Consistent marginals for a spin-½ chain with XXZ, ZXX, XX and X terms

Each site n ∈ ℤ has a spin ½, with Pauli matrices Xₙ, Yₙ, Zₙ, and

H = Σₙ [−XₙXₙ₊₁Zₙ₊₂ − ZₙXₙ₊₁Xₙ₊₂ + 0.5 (XₙXₙ₊₁ + Xₙ)].

Bound the ground-state energy per site, e, by requiring a cluster's density matrix to look translation invariant.

Gaps and percentages come from the printed, rounded numbers, unless stated otherwise.

On sites 1, 2, 3, sharing each term equally among its copies gives

K = −X₁X₂Z₃ − Z₁X₂X₃ + (1/4) (X₁X₂ + X₂X₃) + (1/6) (X₁ + X₂ + X₃),

whose translates add up to H. The lowest of the 8 levels of K is −(1 + √145)/6 ≈ −2.1736. So e ≥ −2.174 (bounds are verified and rounded outwards). Averaged over translations, the true state has the same reduced density matrix (marginal) on sites 1, 2 and on 2, 3, and minimizing ⟨K⟩ under that condition raises the bound to −2.068. To see what matters, each row below requires one more operator to have the same mean on all its copies in the cluster. Each was picked for its gain and simplicity, from up to 13 tried at that step.

operator | copies' means in the previous optimal density matrix | e ≥ | part of the full gain so far | lost if only this row is dropped (from unrounded values)
Xₙ | 0.08, −1.00, 0.08 | −2.099 | 71% | 96%
Zₙ | −0.19, 0.00, −0.19 | −2.089 | 80% | 29%
ZₙXₙ₊₁ | −0.16, 0.22 | −2.068 | 100% | 20%

The multipliers of these conditions add terms that cancel between translates. Rounded, they give the certificate

K′ = −X₁X₂Z₃ − Z₁X₂X₃ + 0.25 X₁X₂ + 0.25 X₂X₃ + 0.1 X₁ + 0.04 X₂ + 0.36 X₃ − 0.12 Z₁ + 0.28 Z₂ − 0.16 Z₃ − 0.14 Z₁X₂ + 0.14 Z₂X₃.

The lowest of the 8 levels of K′ is −2.0675. So e ≥ −2.068.

On sites 1…4, equal shares give −1.6741, and equal marginals on 1, 2, 3 and on 2, 3, 4 give −1.5742.

operator | copies' means in the previous optimal density matrix | e ≥ | part of the full gain so far | lost if only this row is dropped (from unrounded values)
YₙYₙ₊₁ | 0.38, 0.77, 0.38 | −1.6342 | 40% | 2%
ZₙZₙ₊₁ | 0.26, −0.02, 0.26 | −1.6177 | 56% | 3%
XₙYₙ₊₁Yₙ₊₂ | −0.30, −0.03 | −1.6090 | 65% | 15%
YₙYₙ₊₁Xₙ₊₂ | 0.01, −0.41 | −1.5857 | 88% | 15%
XₙXₙ₊₁ | −0.18, −0.39, −0.18 | −1.5764 | 98% | 7%
Xₙ | −0.261, −0.318, −0.318, −0.261 | −1.5751 | 99% | 1%

Rounded, the multipliers of these conditions give

K″ = −0.5 X₁X₂Z₃ − 0.5 X₂X₃Z₄ − 0.5 Z₁X₂X₃ − 0.5 Z₂X₃X₄ + 0.22 X₁X₂ + 0.06 X₂X₃ + 0.22 X₃X₄ + 0.16 X₁ + 0.09 X₂ + 0.09 X₃ + 0.16 X₄ + 0.02 Y₁Y₂ − 0.04 Y₂Y₃ + 0.02 Y₃Y₄ − 0.02 Z₁Z₂ + 0.04 Z₂Z₃ − 0.02 Z₃Z₄ − 0.12 X₁Y₂Y₃ + 0.12 X₂Y₃Y₄ + 0.12 Y₁Y₂X₃ − 0.12 Y₂Y₃X₄.

The lowest of the 16 levels of K″ is −1.5781005. So e ≥ −1.57811. The last row's −1.5751 uses the multipliers before rounding, and the full −1.5742 uses all the conditions, in separate certificates.

Matrix-product states of bond dimension χ give e ≤ −1.231 (χ = 2), −1.261 (χ = 4) and −1.262 (χ = 8 to 32). The best product state found has −1.133, so the correlation energy is about 0.129. The table's three lower bounds impose no condition, equal means for the terms of H, and equal marginals. The gap from the third to −1.262 is given relative to the correlation energy.

cluster | states | no condition | terms of H | marginals | gap | time
1, 2, 3 | 8 | −2.174 | −2.099 | −2.068 | 625% | 0.3 s
1…4 | 16 | −1.6741 | −1.631 | −1.5742 | 242% | 0.01 s
1…5 | 32 | −1.444 | −1.416 | −1.319 | 44% | 0.02 s
1…6 | 64 | −1.411 | −1.347 | −1.304 | 33% | 0.1 s
1…7 | 128 | −1.399 | −1.326 | −1.299 | 29% | 2 s

Hence −1.299 ≤ e ≤ −1.262. The lower bound comes from the marginals on sites 1…7, by a separate certificate that is not printed. On sites 1…7, operators outside H close 42% of the gap left at −1.326.

uncertified mean | optimum on 3 spins | on 7 | trial state
XₙXₙ₊₁Zₙ₊₂ | 0.976 | 0.519 | 0.466
ZₙXₙ₊₁Xₙ₊₂ | 0.976 | 0.519 | 0.466
XₙXₙ₊₁ | −0.072 | −0.270 | −0.606
Xₙ | −0.158 | −0.249 | −0.057
Zₙ | −0.074 | −0.206 | −0.430
ZₙXₙ₊₁ | −0.171 | −0.086 | 0.053

The optimum has entropy under 0.01 bits on sites 1, 2, 3 but 0.98 on 1, 2, a drop that no translation-invariant state can have. On 1…7 the drop is 0.92 bits.

With coefficient g on O = Xₙ, equal marginals within sites 1…6 and freshly optimized trial states with χ ≤ 16 give:

g | e ≥ | e ≤ | product state | gap | ⟨O⟩ at the optimum | in the trial state
0.25 | −1.286 | −1.252 | −1.127 | 27% | −0.022 | −0.028
0.5 | −1.304 | −1.262 | −1.133 | 33% | −0.247 | −0.057
0.75 | −1.392 | −1.313 | −1.144 | 47% | −0.448 | −0.606
1 | −1.524 | −1.478 | −1.254 | 21% | −0.596 | −0.696
1.5 | −1.865 | −1.847 | −1.675 | 10% | −0.743 | −0.772